How much do the electrons of Sn⁴¹⁺ repel?

Sn⁴¹⁺ (fluorine-like tin) has 9 electrons and a fixed nucleus, with H = Σᵢ(−½∇ᵢ² − 50/rᵢ) + W (continuum, nonrelativistic, atomic units), where W sums 1/rᵢⱼ over 36 pairs. Bound ⟨W⟩ and ⟨Σ1/rᵢ⟩ in an exact ground state, of energy E.

Bounds are rounded outwards (lower ones down, upper ones up). The gap and percentages come from the printed numbers.

The Hartree–Fock determinant 1s² 2s² 2p⁵ ²P° gives E ≤ −4342.0. So for any number t, a lower bound L on H + tW gives, in the ground state, t⟨W⟩ ≥ L − E ≥ L + 4342.0. Smearing the 9 electrons to Gaussians of width s lowers their repulsion, and their difference from a screening charge (charges q shaped like exp(−r²/a²)) has a positive Coulomb energy. Dropping that square gives Onsager's inequality W ≥ Σᵢu(rᵢ) − D, with u(r) = maxₛ[Σq erf(r/√(a² + s²))/r − 1/(√(2π)s)] and D = ΣΣqq′/√(π(a² + a′²)). That leaves independent electrons, whose lowest levels we add up. At t = 0, (q, a) = (1.51, 0.029), (3.62, 0.076), (3.86, 0.14) gives D ≤ 363.42 (the unrounded sum of self-energies near 31.4, 68.8, 42.5 and cross terms near 75.8, 46.0, 99.0). At a few radii, with one term for each Gaussian and the smeared electron's self-energy last, adding the terms as rounded:

r | best s | u(r) | screened charge 50 − ru
0.02 | 0.023 | 42 + 50 + 30 − 17 = 105 | 47.9
0.05 | 0.032 | 27.1 + 44.1 + 29.1 − 12.5 = 87.8 | 45.6
0.1 | 0.052 | 14.8 + 31.7 + 25.3 − 7.7 = 64.1 | 43.6
0.2 | 0.099 | 7.5 + 17.7 + 17.4 − 4.0 = 38.6 | 42.3

Lower bounds on the filled levels of −½∇² − 50/r + u are 1s² −1150.66, 2s² −253.15, 2p⁵ −246.45, so E ≥ −4039.87 − 363.42 ≥ −4403.3. That gap, 61.3 or 1.4% of the upper bound's size, gets divided by t, so t can't be small, while a large t distorts the atom.

The ground state's kinetic energy is |E| (virial theorem), so rescaling it gives the sharper 2|E| − t⟨W⟩ ≤ 2√(|E||L|). As |E| − √(|E||L|) grows with |E| here, 4342.0 may stand for |E|. The table shows both versions.

t | L | ⟨W⟩, plain | ⟨W⟩, rescaled
−1 | −4687.5 | ≤ 346 | ≤ 339
−0.95 | −4673.0 | ≤ 349 | ≤ 343
−0.7 | −4600.6 | ≤ 370 | ≤ 365
−0.5 | −4543.5 | ≤ 403 | ≤ 399
−0.2 | −4458.9 | ≤ 585 | ≤ 581
0.7 | −4213.9 | ≥ 183 | ≥ 184
1.5 | −4007.2 | ≥ 223 | ≥ 227
2 | −3883.5 | ≥ 229 | ≥ 235
3 | −3649.0 | ≥ 231 | ≥ 241
5 | −3235.4 | ≥ 221 | ≥ 237
7 | −2931.8 | ≥ 201 | ≥ 221

At t = −1, the repulsion is gone, and L = −50²(2/2 + 7/8). Hence ⟨W⟩ ≤ 2(4342.0 − √(4342.0 × 4687.5))/(−1) ≤ 339.

At t = 3, with u and D multiplied by 4, (q, a) = (1.64, 0.032), (2.98, 0.088), (4.33, 0.17) gives 4D ≤ 1196.26 (the unrounded sum of self-energies near 134, 161, 176 and cross terms near 236, 185, 304) and, per electron, the lower bounds 1s² −907.12, 2s² −104.87, 2p⁵ −85.74, so H + tW ≥ −2452.68 − 1196.26 ≥ −3649.0. Hence ⟨W⟩ ≥ 2(4342.0 − √(4342.0 × 3649.0))/3 ≥ 241.

So 241 ≤ ⟨W⟩ ≤ 339, around the determinant's 334. The width is 29% of that value and 1.6 times the energy gap, and rescaling removed 15% of the plain interval. The virial theorem also gives 50⟨Σ1/rᵢ⟩ = ⟨W⟩ + 2|E|, so ⟨Σ1/rᵢ⟩ is between (241 + 8684.0)/50 ≥ 178.5 and (339 + 8806.6)/50 ≤ 183.0. The determinant has 2 × 49.53 + 2 × 11.65 + 5 × 11.60 ≈ 180.4, subshell by subshell. The ratio of repulsion to nuclear attraction, ⟨W⟩/(⟨W⟩ + 2|E|), lies between 0.026 and 0.038.